Casimir bounds for a Heisenberg magnet in a field on an infinite decorated chain of three sites per cell

Site i has spin sᵢ and spin vector Sᵢ (ħ = 1). H is the sum of h over all shifts of the site numbers by multiples of 3. Enclose the ground-state energy per cell, e₀, for
  (a) h = 3S₁·S₂ + S₁·S₃ + 2S₁·S₄ − 3(S₁ᶻ + S₂ᶻ + S₃ᶻ), with all spins 1/2
  (b) h = S₁·S₂ + S₁·S₃ + S₁·S₄ − 5(S₁ᶻ + S₂ᶻ + S₃ᶻ), with all spins 3/2

Bounds are rounded outwards (lower ones down, upper ones up). Percentages come from the rounded numbers as printed.

(a) Giving each term its own lowest eigenvalue, e₀ ≥ −9. Larger blocks can do better, and the addition of angular momenta solves some of them. Translates of a term count as the same term.

If the spins of two groups of sites add up to p ≥ q, the scalar product of their spin vectors is at least −q(p + 1). Two groups of sites whose spins add up to p and q have, at total spin S, a scalar product of at least [S(S+1) − p(p+1) − q(q+1)]/2. When a block's field μ equals one of its allowed values of S, S(S+1)/2 − μS is least there. Allowing single bonds to take shares of the field, write h as the sum of the left sides in
  3(−S₃ᶻ) ≥ −3/2
  2S₄·S₁ ≥ −2·(1/2)·(3/2) = −3/2
  3[S₁·S₂ − (S₁ + S₂)ᶻ] ≥ 3[(2 − 2·(3/4))/2 − 1] = −9/4
  S₁·S₃ ≥ −(1/2)·(3/2) = −3/4
So e₀ ≥ −6.

Allowing stars (a site with some of its neighbours), write h as the sum of the left sides in
  (3/2)(−S₃ᶻ) ≥ −3/4
  (3/2)[S₁·S₂ − (S₁ + S₂)ᶻ] ≥ (3/2)[(2 − 2·(3/4))/2 − 1] = −9/8
  (1/2)S₄·(S₁ + S₇) ≥ −(1/2)·(1/2)·2 = −1/2
  S₁·(S₂ + S₃) − (3/2)(S₁ + S₂ + S₃)ᶻ ≥ (15/4 − 3/4 − 2)/2 − 9/4 = −7/4
  (1/2)S₄·(S₁ + S₅ + S₇) ≥ −(1/2)·(1/2)·(5/2) = −5/8
The shared terms add up: −3/2 − 1·(3/2) = −3 for S₃ᶻ, S₁ᶻ, S₂ᶻ; 3/2 + 1 + 1/2 = 3 for S₁·S₂; (1/2)·2 + (1/2)·2 = 2 for S₁·S₄. So e₀ ≥ −19/4 = −4.75.

For an upper bound, take the state, repeated every six sites, with
  S₂ + S₄ (spin 1) and S₁ coupled to spin 1/2 up, with scalar product −1 and ⟨S₁ᶻ⟩ = −1/6, ⟨S₂ᶻ⟩ = ⟨S₄ᶻ⟩ = 1/3
  S₃ᶻ = S₅ᶻ = S₆ᶻ = 1/2
In a group of sites at its largest spin p, Sᵢ acts as sᵢ/p times the group's spin, and an inner bond gives sᵢsⱼ. The moments follow from a rule: if spins p and q are coupled to total spin S with Sᶻ = S, the first has the mean z component [S(S+1) + p(p+1) − q(q+1)]/(2S + 2). A bond between separate factors of the state gives ⟨Sᵢᶻ⟩⟨Sⱼᶻ⟩. Two cells give e₀ ≤ [3·(−1/2) + (−1/6)·(1/2) + 2·(−1/2) + 3·(1/3)·(1/2) + (1/3)·(1/2) + 2·(1/3)·(−1/6) − 3·2]/2 = −289/72 ≤ −4.0138.

Hence −4.75 ≤ e₀ ≤ −4.0138, a gap of 18% of the trial energy's depth below the spectrum's mean (at 0). A ring of 12 sites gives −4.327 (uncertified).

(b) Term by term, e₀ ≥ −135/4.

Allowing single bonds to take shares of the field, write h as the sum of the left sides in
  3(−S₂ᶻ) ≥ −9/2
  3(−S₃ᶻ) ≥ −9/2
  (1/2)S₄·S₁ ≥ −(1/2)·(3/2)·(5/2) = −15/8
  (1/2)[S₄·S₁ − (S₁ + S₄)ᶻ] ≥ (1/2)[(2 − 2·(15/4))/2 − 1] = −15/8
  S₁·S₂ − 2(S₁ + S₂)ᶻ ≥ (6 − 2·(15/4))/2 − 4 = −19/4
  S₁·S₃ − 2(S₁ + S₃)ᶻ ≥ −19/4
Here −3 − 1·2 = −5 for S₂ᶻ, S₃ᶻ; 1/2 + 1/2 = 1 for S₁·S₄; −(1/2)·2 − 1·2 − 1·2 = −5 for S₁ᶻ. So e₀ ≥ −89/4 = −22.25.

Allowing stars, write h as the sum of the left sides in
  (3/2)(−S₂ᶻ) ≥ −9/4
  (3/2)(−S₃ᶻ) ≥ −9/4
  (3/4)[S₄·S₁ − (S₁ + S₄)ᶻ] ≥ (3/4)[(2 − 2·(15/4))/2 − 1] = −45/16
  (1/8)S₄·(S₁ + S₇) ≥ −(1/8)·(3/2)·4 = −3/4
  S₁·(S₂ + S₃) − (7/2)(S₁ + S₂ + S₃)ᶻ ≥ (63/4 − 15/4 − 12)/2 − 49/4 = −49/4
Here −3/2 − 1·(7/2) = −5 for S₂ᶻ, S₃ᶻ; 3/4 + (1/8)·2 = 1 for S₁·S₄; −(3/4)·2 − 1·(7/2) = −5 for S₁ᶻ. So e₀ ≥ −325/16 = −20.3125.

For an upper bound, take the state, repeated every six sites, with
  S₁ + S₅ + S₆ (spin 9/2) and S₄ coupled to spin 3 up, with scalar product −33/4 and ⟨S₁ᶻ⟩ = ⟨S₅ᶻ⟩ = ⟨S₆ᶻ⟩ = 11/8, ⟨S₄ᶻ⟩ = −9/8
  S₂ᶻ = S₃ᶻ = 3/2
Two cells give e₀ ≤ [(11/8)·(3/2) + (11/8)·(3/2) − 11/4 − 11/4 − 11/4 + (−9/8)·(11/8) − 5·6]/2 = −2283/128 ≤ −17.8359.

Hence −20.3125 ≤ e₀ ≤ −17.8359, a gap of 14% of the trial energy's depth below the spectrum's mean (at 0).